Lower bounds from spin-reflection positivity for a C₁₂H₁₂ non-Kekulé diradical with one square in the Hubbard model

The molecule is C₁₂H₁₂, with the SMILES [CH2]C(=C)C(=C)C1=C([CH2])C(=C)C1=C. Its 12 carbons, numbered in that order, have one π orbital each, and the 12 bonds are 1–2–3, 4–5, 6–7–8, 9–10, 11–12, 2–4, 4–6, 6–11, 7–9 and 9–11. The Hamiltonian is H = −t Σ hᵢⱼ + U Σ nᵢ↑nᵢ↓, where hᵢⱼ = Σσ (c†ᵢσ cⱼσ + h.c.) hops along a bond. Here t = 1 and U = 6, so energies are in units of t.

E(M) is the lowest energy of this finite lattice model with 12 π electrons and Sᶻ = M, that is, with total spin at least M. We certify these energies and the spin gap.

Bounds are rounded outwards (lower ones down, upper ones up), unless marked ≈. Differences and percentages come from the printed numbers, and errors marked < are rounded up.

Atoms 1, 3, 4, 7, 10 and 11 form one sublattice, against six in the other, and we start from half the difference, M = 0. Exchange particles and holes for the down spins, with a sign on one sublattice. A state becomes a 924×924 matrix W, indexed by the occupations a of six up electrons and b of six down holes. H acts as L(W) = TW + WT + D∘W, where T is the spinless hopping, ∘ multiplies entries, and D(a, b) = 36 − 6a·b. The cross term is minus a Gram matrix.

Replacing a Hermitian W by |W| can't raise that term and changes no other, so some lowest state has W₀ ⪰ 0 (Lieb). If W ≻ 0 and L(W) ⪰ eW, then E(0) tr(W₀W) = tr(W₀L(W)) ≥ e tr(W₀W). This matrix form of Barta's bound needs only 924×924 factorizations for 853,776 amplitudes. The Hückel levels are ±2.478, ±1.867, ±1 (twice), ±0.611 and 0 (twice). W = 1 has L(W) = 2T, so the lowest six give e ≈ 2×(−6.956) = −13.912. The best determinant found gives −3.80655 and a converged Lanczos vector −4.78721. Errors below are measured from the latter, as shares of the correlation energy between the two, 0.98066.

The matrix exp(−βT) is a projected spin-density-wave state, and multiplying its entries by exp(−gD), a Gutzwiller factor, keeps it positive. With tr W² = 1 and δ = 10⁻⁷ added to the diagonal, the largest e and the Rayleigh quotient bracket E(0) (a dash is below −100):

β | g = 0 | g = 0.05 | g = 0.1 | g = 0.2 | g = 0.3
0.15 | [−8.9, −2.9] | [−10.0, −2.3] | [−10.9, −1.8] | [−12.2, −1.0] | [−12.9, −0.6]
0.3 | [−7.4, −4.02] | [−7.2, −3.7] | [−8.5, −3.1] | [−10.6, −2.0] | [−12.0, −1.1]
0.4 | [−21, −4.00] | [−6.0, −4.11] | [−7.3, −3.7] | [−9.7, −2.5] | [−11.4, −1.5]
0.7 | [–, −2.5] | [−21, −4.00] | [−6.3, −4.40] | [−7.8, −3.5] | [−10.1, −2.3]
1.5 | [–, 0.8] | [−52, −2.1] | [−19, −3.79] | [−7.8, −4.33] | [−8.7, −3.1]
3 | [–, 2.5] | [−70, −0.7] | [−30, −2.8] | [−13.0, −4.22] | [−12.7, −3.3]

The best lower bound here, at β = 0.4 and g = 0.05, errs by 124%, and the best upper bound, at β = 0.7 and g = 0.1, by 39%. Lanczos vectors grown from W = 1 needn't be positive, so δ is tuned for their lower bounds.

steps | least eigenvalue of W | δ | E(0) ≥ | error | E(0) ≤ | error
4 | −0.007 | 0.03 | −6.92 | 217% | −4.109 | 69%
8 | −0.008 | 0.03 | −7.22 | 248% | −4.599 | 19%
12 | −0.004 | 0.03 | −9.26 | 456% | −4.732 | 5.6%
16 | −0.005 | 0.03 | −9.61 | 492% | −4.769 | 1.9%
24 | −6×10⁻⁴ | 0.003 | −7.10 | 236% | −4.78635 | 0.088%
32 | 4×10⁻⁶ | 3×10⁻⁴ | −5.65 | 88% | −4.78719 | 0.0020%
48 | 7×10⁻⁷ | 10⁻⁵ | −4.98 | 20% | −4.78721 | <0.002%

After 126 Lanczos steps, W's eigenvalues begin 0.407, 0.407, 0.207, 0.207 and 0.170. With δ = 10⁻⁹ it proves −4.78723 ≤ E(0) ≤ −4.78721, in 18 s. Other sectors go the same way.

M | size of W | free electrons | E(M) ≥ | E(M) ≤ | E(M) − E(M − 1)
0 | 924 | −13.912 | −4.7873 | −4.7872 | –
1 | 792 | −13.912 | −4.7469 | −4.7468 | [0.0403, 0.0405]
2 | 495 | −12.690 | −4.3711 | −4.3710 | [0.3757, 0.3759]
3 | 220 | −10.690 | −3.8149 | −3.8148 | [0.5561, 0.5563]
4 | 66 | −8.690 | −3.0094 | −3.0093 | [0.8054, 0.8056]
5 | 12 | −4.956 | −1.6939 | −1.6938 | [1.3154, 1.3156]
6 | 1 | 0.000 | 0.0000 | 0.0000 | [1.6938, 1.6939]

So the ground state is a singlet, and the lowest state of higher spin is 0.0403 to 0.0405 above it, against 0.000 for free electrons.